The spin of six strongly repelling electrons on a seven-site cluster with 13 bonds

The seven sites have one orbital each, and the 13 bonds are 1–2–…–7, 1–3, 1–5, 1–7, 3–6, 4–6, 4–7 and 5–7. The Hamiltonian is H = −t Σ hᵢⱼ + U Σ nᵢ↑nᵢ↓, where hᵢⱼ = Σσ (c†ᵢσ cⱼσ + h.c.) hops along a bond. Here t = −1, so energies are in units of |t|.

This finite Hubbard model holds six electrons, and E(S) is its lowest energy with total spin S. Which spin does the ground state have at large U, and from which U on can that be proved?

Each U that suffices for the proof is rounded up, as are bounds marked ≤, and any U up to which a trial state wins is rounded down. Ratios and percentages come from the printed numbers.

The one-electron levels are −2.41421, −1.17741, −1 (twice), 0.41421, 1.32164 and 3.85577. The fully polarized state fills the lowest six, for an energy of −3.8558 at any U. There is one hole, and the product of the matrix elements −t is positive around every loop, so Nagaoka's theorem puts that state among the lowest at U = ∞. Let T be the hopping, P project on states with no doubly occupied site, and Q = 1 − P. At U = ∞ only PTP is left.

S | multiplets in P | in Q | lowest of T | lowest of PTP
0 | 35 | 455 | −9.1832 | −3.2097
1 | 63 | 525 | −9.1832 | −3.5349
2 | 35 | 105 | −7.5916 | −3.7922
3 | 7 | 0 | −3.8558 | −3.8558

The septet wins at U = ∞, and since that state feels no repulsion, its energy E* ≈ −3.8558 is an upper bound at every U. For another spin, let γ be the height of PTP above E*, and κ the depth of T below E*, so that Q(H − E*)Q ≥ U − κ. With B = QTP, the Schur complement shows that this spin lies above E* once U > κ + ‖B(PTP − E*)⁻¹B†‖, and more crudely once U > κ + ‖B‖²/γ. For S = 2 the crude value is about 3.7358 + 15.88/0.0636. Keeping all of QHQ gives the exact U at which the spin passes E*. Each value is rounded up and verified (0.2 s in all), and covers every larger U.

S | κ | γ | ‖B‖² | U that suffices: crude | with the resolvent | with all of QHQ
0 | 5.3274 | 0.6461 | 26.04 | 45.7 | 24.4 | 18
1 | 5.3274 | 0.3209 | 23.69 | 79.2 | 39.1 | 33.3
2 | 3.7358 | 0.0636 | 15.88 | 254 | 67.5 | 63

So the ground state is a septet for every U ≥ 63. The crude test asks for 4.0 times that, and the resolvent for 1.07 times. Trial states show where full polarization fails. Moving the top electron to the lowest orbital with its spin reversed gains 3.7359, and costs U times the double occupancy Σ⟨nᵢ↑⟩⟨nᵢ↓⟩ = 2×0.6955×0.2500 + 4×0.7612×0.1250 ≈ 0.728. A Gutzwiller factor g on the doubly occupied amplitudes trades one for the other.

g | ⟨T⟩ − E* ≤ | double occupancy ≤ | beats E* for U <
1 | −3.7358 | 0.72837 | 5.12
0.7 | −3.5493 | 0.56783 | 6.25
0.5 | −3.0180 | 0.40132 | 7.52
0.3 | −1.8426 | 0.19441 | 9.47
0.2 | −0.9637 | 0.09687 | 9.94
0.1 | 0.0475 | 0.02612 | never

The best state with one reversed spin beats E* up to U = 62.9. The threshold for full polarization therefore lies between 62.9 and 63. The table's best Gutzwiller state gets to 16% of the latter. Uncertified values of E(S) − E*, for the spins that depend on U, are:

U | S = 0 | S = 1 | S = 2
2 | −3.542 | −3.544 | −2.448
5 | −1.925 | −1.956 | −1.249
10 | −0.713 | −0.866 | −0.486
20 | 0.100 | −0.239 | −0.154
50 | 0.500 | 0.113 | −0.017
100 | 0.572 | 0.221 | 0.024
200 | 0.609 | 0.272 | 0.044

Other electron numbers N < 7 go the same way.

N | E* | other S | κ | γ | ‖B‖² | U with the resolvent | with all of QHQ
2 | −4.0060 (S = 0) | 1 | −0.4144 | 0.4144 | 0.00 | 0 | 0
3 | −4.8232 (S = 1/2) | 3/2 | −0.2316 | 0.2316 | 0.00 | 0 | 0
4 | −5.5916 (S = 2) | 0 | 1.5916 | 0.5072 | 23.44 | 14.7 | 9.82
4 | the same | 1 | 1.4142 | 0.3973 | 18.08 | 13.3 | 9.01
5 | −5.5245 (S = 1/2) | 3/2 | 2.4813 | 0.0810 | 17.83 | 78.2 | 73.7
5 | the same | 5/2 | −0.3471 | 0.3471 | 0.00 | 0 | 0